Certified correlations of the spin-½ Heisenberg polyacene strip

Each cell n ∈ ℤ has spins aₙ, bₙ, cₙ and dₙ of length ½ (ħ = 1), and

H = Σₙ [aₙ·cₙ + bₙ·dₙ + cₙ·aₙ₊₁ + dₙ·bₙ₊₁ + aₙ·bₙ].

Bound the mean of O = aₙ·bₙ, averaged over n, in every ground state, and then other correlations.

Bounds are rounded outwards (lower ones down, upper ones up). Widths come from the printed bounds.

The spectrum of O runs from −0.75 to 0.25. A matrix-product state of bond dimension χ = 48 has energy at most U = −1.9551 per cell. A ground state of H is a trial state for H + tΣₙO, so if that operator's energy is at least L(t), then t⟨O⟩ ≥ L(t) − U.

For t = 2, that operator is the sum of the translates of

K = a₂·c₂ + b₂·d₂ + c₁·a₂ + d₁·b₂ + 3 a₂·b₂.

The sectors of K begin at −(5 + 4√3)/4 ≈ −2.9821 for total spin 0, −2.836 for 1, −2.387 for 2 and 1.75 for 3. So ⟨O⟩ ≥ (−2.983 + 1.9551)/2 ≥ −0.514.

For t = −1, take

K = a₂·c₂ + b₂·d₂ + c₁·a₂ + d₁·b₂.

The sectors of K begin at −2 for total spin 0, −2 for 1, −0.5 for 2 and 1 for 3. So ⟨O⟩ ≤ (−2 + 1.9551)/(−1) ≤ 0.045.

Averaged over translations, any state's density matrix on the consecutive sites b₁, c₁, d₁, a₂, b₂, c₂, d₂, a₃, b₃, c₃, d₃ (written b₁…d₃) has equal marginals on its first and last seven spins. Minimizing the energy over all such matrices, at round values of t picked with hindsight from the optimization below, gives:

t | L(t) | ⟨O⟩
−1 | −1.869 | ≤ −0.086
−0.5 | −1.903 | ≤ −0.104
−0.2 | −1.9577 | ≤ 0.013
0.5 | −2.175 | ≥ −0.440
1 | −2.387 | ≥ −0.432
2 | −2.907 | ≥ −0.476

With t optimized for each side, and shown rounded, the interval closes as follows. Each row rests on separate certificates, which are not printed. Widths are fractions of the operator's spectral range.

best cluster tried of each length, by L(0) | L(0) | best t (lower, upper) | ⟨O⟩ | width | time
c₁…d₂ | −2.165 | 1.738, −1.1135 | −0.512 to 0.044 | 56% | 0.07 s
b₁…d₂ | −2.113 | 1.406, −1.23 | −0.489 to 0.041 | 53% | 0.08 s
a₁…d₂ | −2.111 | 1.36, −1.23 | −0.488 to 0.041 | 53% | 0.1 s
c₁…c₃ | −2.055 | 1.06, −0.89554 | −0.454 to −0.022 | 43% | 0.2 s
b₁…c₃ | −2.015 | 0.82, −0.628 | −0.433 to −0.106 | 33% | 0.6 s
b₁…d₃ | −2.009 | 0.765, −0.606 | −0.428 to −0.108 | 32% | 1 s

Without any U, b₁…d₃ allows −0.75 to 0.25; with U = −1.24999 (χ = 1), −0.715 to 0.249; with U = −1.621 (χ = 2), −0.630 to 0.168; with U = −1.912 (χ = 4), −0.475 to −0.047; with U = −1.942 (χ = 8), −0.444 to −0.088.

The same method bounds other means. The last two columns, from the density matrix that gives L(0) and from the trial state, are uncertified.

operator | spectral range | proved on b₁…d₃ | width | at L(0) | trial state
aₙ·cₙ | 1 | −0.623 to −0.211 | 41% | −0.433 | −0.411
aₙ·bₙ | 1 | −0.428 to −0.108 | 32% | −0.278 | −0.310
bₙ·cₙ | 1 | 0.060 to 0.237 | 18% | 0.178 | 0.185
cₙ·dₙ | 1 | −0.373 to −0.050 | 32% | −0.212 | −0.235
bₙ·aₙ₊₁ | 1 | −0.273 to −0.018 | 26% | −0.147 | −0.146
dₙ·cₙ₊₁ | 1 | −0.348 to −0.018 | 33% | −0.196 | −0.180
aₙ·aₙ₊₁ | 1 | 0.107 to 0.243 | 14% | 0.196 | 0.171
cₙ·cₙ₊₁ | 1 | 0.129 to 0.248 | 12% | 0.212 | 0.189
bₙ·cₙ₊₁ | 1 | 0.0005 to 0.218 | 22% | 0.152 | 0.123